A one-dimensional atom A₂BC with contact forces

The real line holds two bosons A of mass 5 and charge −1, one particle B of mass 1 and charge −1 and a fixed centre C of charge 4. H = Σpᵢ²/2mᵢ + Σgᵢⱼδ(xᵢ − xⱼ) over six pairs (ħ = 1), with the charges' products g(AA) = 1, g(AB) = 1, g(AC) = −4 and g(BC) = −4. Is A₂BC stable, and where is the bottom E of its spectrum?

Decimal bounds, including those on the margin of stability, are rounded outwards (lower ones down, upper ones up). Percentages come from the printed bounds.

A pair of reduced mass μ has the cusp exp(−κ|x|), with κ = −μg: κ(AA) = −1 × 5/2 = −5/2, κ(AB) = −1 × 5/6 = −5/6, κ(AC) = 4 × 5 = 20 and κ(BC) = 4 × 1 = 4. So AC is bound at −½ × 20 × 4 = −40 and BC is bound at −½ × 4 × 4 = −8.

Share each particle's kinetic energy equally among its attractive pairs (one for A, one for B), which then have reduced masses μ(AC) = 5 and μ(BC) = 1. Dropping the AA and AB repulsion leaves E ≥ −Σμg²/2 = −88.

Barta: E is at least the least Hψ/ψ of any positive ψ. The product ψ of the six cusps cancels every δ, and decays in each gap at the rate a = Σκ of the pairs spanning it. With vᵢ = −∂ᵢ ln ψ/mᵢ, the six orderings up to reflection have
ordering | a | v | Hψ/ψ = −Σ½mv² | probability
AABC | 50/3, 115/3, 44 | −10/3, −13/3, −17/3, 0 | −250/9 − 845/18 − 289/18 = −817/9 | 0.0134
AACB | 50/3, 115/3, 7/3 | −10/3, −13/3, 0, 7/3 | −250/9 − 845/18 − 49/18 = −697/9 | 0.2520
ABAC | 50/3, 62/3, 44 | −10/3, −4, −14/3, 0 | −250/9 − 8 − 490/9 = −812/9 | 0.0248
ABCA | 50/3, 62/3, 50/3 | −10/3, −4, 0, 10/3 | −250/9 − 8 − 250/9 = −572/9 | 0.0654
ACAB | 50/3, 62/3, 7/3 | −10/3, 0, 11/3, 7/3 | −250/9 − 605/18 − 49/18 = −577/9 | 0.4674
BAAC | 7/3, 62/3, 44 | −7/3, −11/3, −14/3, 0 | −49/18 − 605/18 − 490/9 = −817/9 | 0.1770
The least value, in AABC and BAAC, proves E ≥ −817/9 ≥ −90.7778. The probabilities go as 1/Πa, and averaging with their unrounded values gives E ≤ −73.1591.

The v need not be a gradient. Squaring ∂ᵢ + mᵢvᵢ proves E ≥ −max Σ½mv² whenever the separation speeds of two neighbours, before and after their exchange, add up to at least −2g: −2 for AA, −2 for AB, 8 for AC and 8 for BC. The centre C keeps v = 0. The optimum rounds to this, with v reversed and negated in mirror images.
ordering | v | Σ½mv²
AABC | −2.89, −3.89, −5.5, 0 | 73.8355
AACB | −3.22, −4.22, 0, 2.5 | 73.567
ABAC | −2.99, −3.81, −4.2, 0 | 73.7083
ABCA | −3.43, −4, 0, 3.8 | 73.51225
ACAB | −3.75, 0, 3.78, 2.35 | 73.6385
BAAC | −2.07, −3.25, −4.25, 0 | 73.70495
In ACAB, for instance, AC has 3.75 + 4.25 = 8 with CAAB, CA has 3.78 + 4.22 = 8 with AACB and AB has −1.43 − 0.57 = −2 with ACBA. Hence E ≥ −73.8355.

For an upper bound, let the rate in a gap depend freely on the two groups that it separates: a = 17.4 for A–ABC, 2.4 for B–A₂C, 42.5 for C–A₂B, 38.1 for A₂–BC and 20.9 for AB–AC.
ordering | probability | v | Σ½mv² | contacts Σga
AABC | 0.0142 | −3.48, −4.14, −4.4, 0 | 82.81 | 17.4 + 38.1 − 170 = −114.5
AACB | 0.2512 | −3.48, −4.14, 0, 2.4 | 76.01 | 17.4 − 152.4 − 9.6 = −144.6
ABAC | 0.0259 | −3.48, −3.5, −4.32, 0 | 83.06 | 17.4 + 20.9 − 170 = −131.7
ABCA | 0.0632 | −3.48, −3.5, 0, 3.48 | 66.68 | 17.4 − 83.6 − 69.6 = −135.8
ACAB | 0.4580 | −3.48, 0, 3.7, 2.4 | 67.38 | −69.6 − 83.6 + 2.4 = −150.8
BAAC | 0.1875 | −2.4, −3.7, −4.32, 0 | 83.76 | 2.4 + 20.9 − 170 = −146.7
The unrounded entries give E ≤ −73.3177, and sums of 3, 8 and 24 such functions, with identical particles told apart and then symmetrized, give −73.3444, −73.4188 and −73.4454 (1.2 s).

Against E ≤ −73.4454, relative gaps are 20% for shared kinetic energy, 24% for Barta and 0.25% for the unrounded v, whose bound is −73.6320 (20 ms). Dropping the AA repulsion lowers that to −82.632. Dropping the AB repulsion lowers that to −78.927. Uncertified, the optimum's multipliers (and the trial state) give probability 0.438 (0.452) to ACAB, 0.250 (0.249) to AACB and 0.208 (0.197) to BAAC, the trial state's three likeliest orderings, while ⟨δ⟩ is 8.06 (8.37) for AA, 1.99 (2.03) for AB, 18.65 (18.66) for AC and 2.52 (2.51) for BC.

The same bound on the fragments gives thresholds of at least −70.9389 for B + A₂C, at least −45.0253 for A + ABC, −40 for AB + AC, −8 for A₂ + BC and 0 for C + A₂B. So A₂BC is stable, by at least 2.5065, or about 3.4% of |E|.